Lowest level of a polyomino of 19 squares with free, attractive and repulsive walls

· A B · · ·
· C D E · ·
F G H I J K
L M N O P ·
· Q R S · ·

In the union of these 19 unit squares, a particle has the energy ∫|∇ψ|² + ∮αψ², so that ∂ψ/∂n + αψ = 0 on the boundary. Here α = 0.5 along the right of E; α = −1 along the left of AC and the bottom of K; and α = 0 (free, or Neumann) on every other wall. Bound the lowest eigenvalue λ, in the continuum, and decide its sign. Where is the coarse lower bound's slack?

Bounds are rounded outwards (lower ones down, upper ones up). Gaps come from the printed numbers.

A constant ψ gives λ ≤ (0.5×1 − 1×3)/19 = −5/38. Along a straight run of squares, the energy per unit probability is at least the lowest level of an interval with the same length and end coefficients.

direction | runs | length | α at the ends | level ≥
along x | AB | 2 | −1, 0 | −1.067
along x | CDE | 3 | −1, 0.5 | −1.004
along x | FGHIJK | 6 | 0, 0 | 0
along x | LMNOP | 5 | 0, 0 | 0
along x | QRS | 3 | 0, 0 | 0
along y | ACGMQ, BDHNR | 5 | 0, 0 | 0
along y | EIOS | 4 | 0, 0 | 0
along y | FL, JP | 2 | 0, 0 | 0
along y | K | 1 | −1, 0 | −1.440

No square's two runs are cheaper than K's, so slicing gives λ ≥ −1.44.

From above, try a piecewise bilinear ψ with these corner values:

 · 19  7  5  ·  ·  ·
 · 16  6  3  1  ·  ·
 2  5  4  2  1  1  1
 2  2  2  1  1  1  2
 1  1  1  1  1  1  ·
 ·  1  1  1  1  ·  ·

Summed over A to S, ∫|∇ψ|² = (754 + 52 + 516 + 52 + 16 + 36 + 40 + 28 + 4 + 0 + 4 + 6 + 6 + 4 + 0 + 0 + 0 + 0 + 0)/6 = 253 and ∫ψ² = (5560 + 1018 + 2400 + 532 + 118 + 288 + 400 + 196 + 58 + 36 + 58 + 84 + 84 + 58 + 36 + 36 + 36 + 36 + 36)/36 = 615/2. The integral of ψ² is 1289/3 where α = −1 and 1 where α = 0.5. So λ ≤ −1057/1845 ≤ −0.5728.

Hersch's method gives each shared edge its own number p, and adds p∫ψ² over that edge to the energy on one side and −p∫ψ² on the other, which changes nothing in total. Each square then separates into intervals with these Robin coefficients at their ends (α at walls), and λ is at least the lowest square's level. The table gives each interval's two coefficients and its ground state, with rounded constants and coordinates measured within the square, and adds up the exact levels, each rounded down.

square | x ends: ground state | y ends: ground state | level ≥
A | (−1, 0.85): cosh(1.02(1−x) + 1.2) | (0.37, 0): cos(0.573(1−y)) | −1.050 + 0.328 = −0.722
B | (−0.85, 0): cosh(1.07(1−x)) | (0.51, 0): cos(0.659(1−y)) | −1.155 + 0.433 = −0.722
C | (−1, 0.74): cosh(1.04(1−x) + 0.89) | (1.4, −0.37): sin(0.615y + 0.41) | −1.089 + 0.378 = −0.711
D | (−0.74, 0.9): sinh(0.694(1−x) + 1.0) | (0.56, −0.51): sinh(0.481y + 1.3) | −0.482 − 0.232 = −0.714
E | (−0.9, 0.5): cosh(0.986(1−x) + 0.56) | (0.28, 0): cos(0.506(1−y)) | −0.972 + 0.255 = −0.717
F | (0, −0.9): cosh(1.12x) | (0.66, 0): cos(0.733(1−y)) | −1.247 + 0.537 = −0.710
G | (0.9, 0.69): cos(1.18x − 0.65) | (0.78, −1.4): cosh(1.45y + 0.60) | 1.393 − 2.095 = −0.702
H | (−0.69, 0.54): cosh(0.741(1−x) + 0.93) | (0.87, −0.56): sinh(0.401y + 0.50) | −0.550 − 0.161 = −0.711
I | (−0.54, −0.12): cosh(0.868(1−x) − 0.14) | (0.44, −0.28): sin(0.187y + 0.40) | −0.754 + 0.034 = −0.720
J | (0.12, −0.97): cosh(1.14x + 0.11) | (0.74, 0): cos(0.767(1−y)) | −1.309 + 0.588 = −0.721
K | (0.97, 0): cos(0.851(1−x)) | (−1, 0): cosh(1.20(1−y)) | 0.723 − 1.440 = −0.717
L | (0, 0.12): cos(0.340x) | (0, −0.66): cosh(0.913y) | 0.115 − 0.835 = −0.720
M | (−0.12, 0.08): cosh(0.224(1−x) + 0.37) | (0.64, −0.78): cosh(0.818y + 1.1) | −0.051 − 0.670 = −0.721
N | (−0.08, 0.29): cos(0.418x + 0.19) | (0.54, −0.87): cosh(0.945y + 0.65) | 0.174 − 0.893 = −0.719
O | (−0.29, −0.27): cosh(0.766(1−x) − 0.37) | (0.55, −0.44): sinh(0.357y + 0.77) | −0.588 − 0.128 = −0.716
P | (0.27, 0): cos(0.497(1−x)) | (0, −0.74): cosh(0.982y) | 0.247 − 0.964 = −0.717
Q | (0, 0.1): cos(0.311x) | (0, −0.64): cosh(0.896y) | 0.096 − 0.803 = −0.707
R | (−0.1, 0.04): cosh(0.256(1−x) + 0.16) | (0, −0.54): cosh(0.808y) | −0.066 − 0.653 = −0.719
S | (−0.04, 0): cosh(0.201(1−x)) | (0, −0.55): cosh(0.817y) | −0.041 − 0.668 = −0.709

Hence λ ≥ −0.722, set by A and B. Subdividing tightens this. Each row below uses the optimal p on its grid for the lower bound, and Rayleigh–Ritz with piecewise biquadratic functions for the upper one. The best trial state's kinetic energy is 1.02. Graded parts grow as 1:3:5:… from both ends.

parts per side | numbers p | functions | lower | upper | gap/kinetic energy | time
1 | 27 | 99 | −0.717 | −0.680 | 3.6% | 10 ms
2 equal | 130 | 349 | −0.703 | −0.687 | 1.6% | 30 ms
4 graded | 564 | 1305 | −0.6941 | −0.6896 | 0.44% | 70 ms
8 graded | 2344 | 5041 | −0.6914 | −0.6901 | 0.13% | 0.4 s
16 graded | 9552 | 19809 | −0.69057 | −0.69026 | 0.030% | 1.5 s

The attraction pulls λ below zero, which the constant trial state is the first to prove.

With undivided squares, the best p makes all 19 levels equal, and their Lagrange multipliers act as probabilities. On the best trial state the 19 inequalities have a total slack of −0.69026 − (−0.717) ≈ 0.027. The shares, uncertified, are:

square | multiplier | trial probability | slack
A | 50.2% | 52.5% | 0.9%
C | 23.4% | 22.9% | 34.3%
B | 9.6% | 10.0% | 3.1%
D | 4.4% | 4.5% | 2.3%
G | 3.0% | 2.8% | 25.9%
F | 1.1% | 1.5% | 21.7%
H | 1.4% | 1.2% | 1.7%
K | 2.8% | 1.1% | 1.9%
E | 0.8% | 0.9% | 2.7%
I | 0.5% | 0.4% | 1.0%
J | 0.8% | 0.4% | 2.5%
P | 0.3% | 0.2% | 0.7%
the other seven together | 1.7% | 1.6% | 1.3%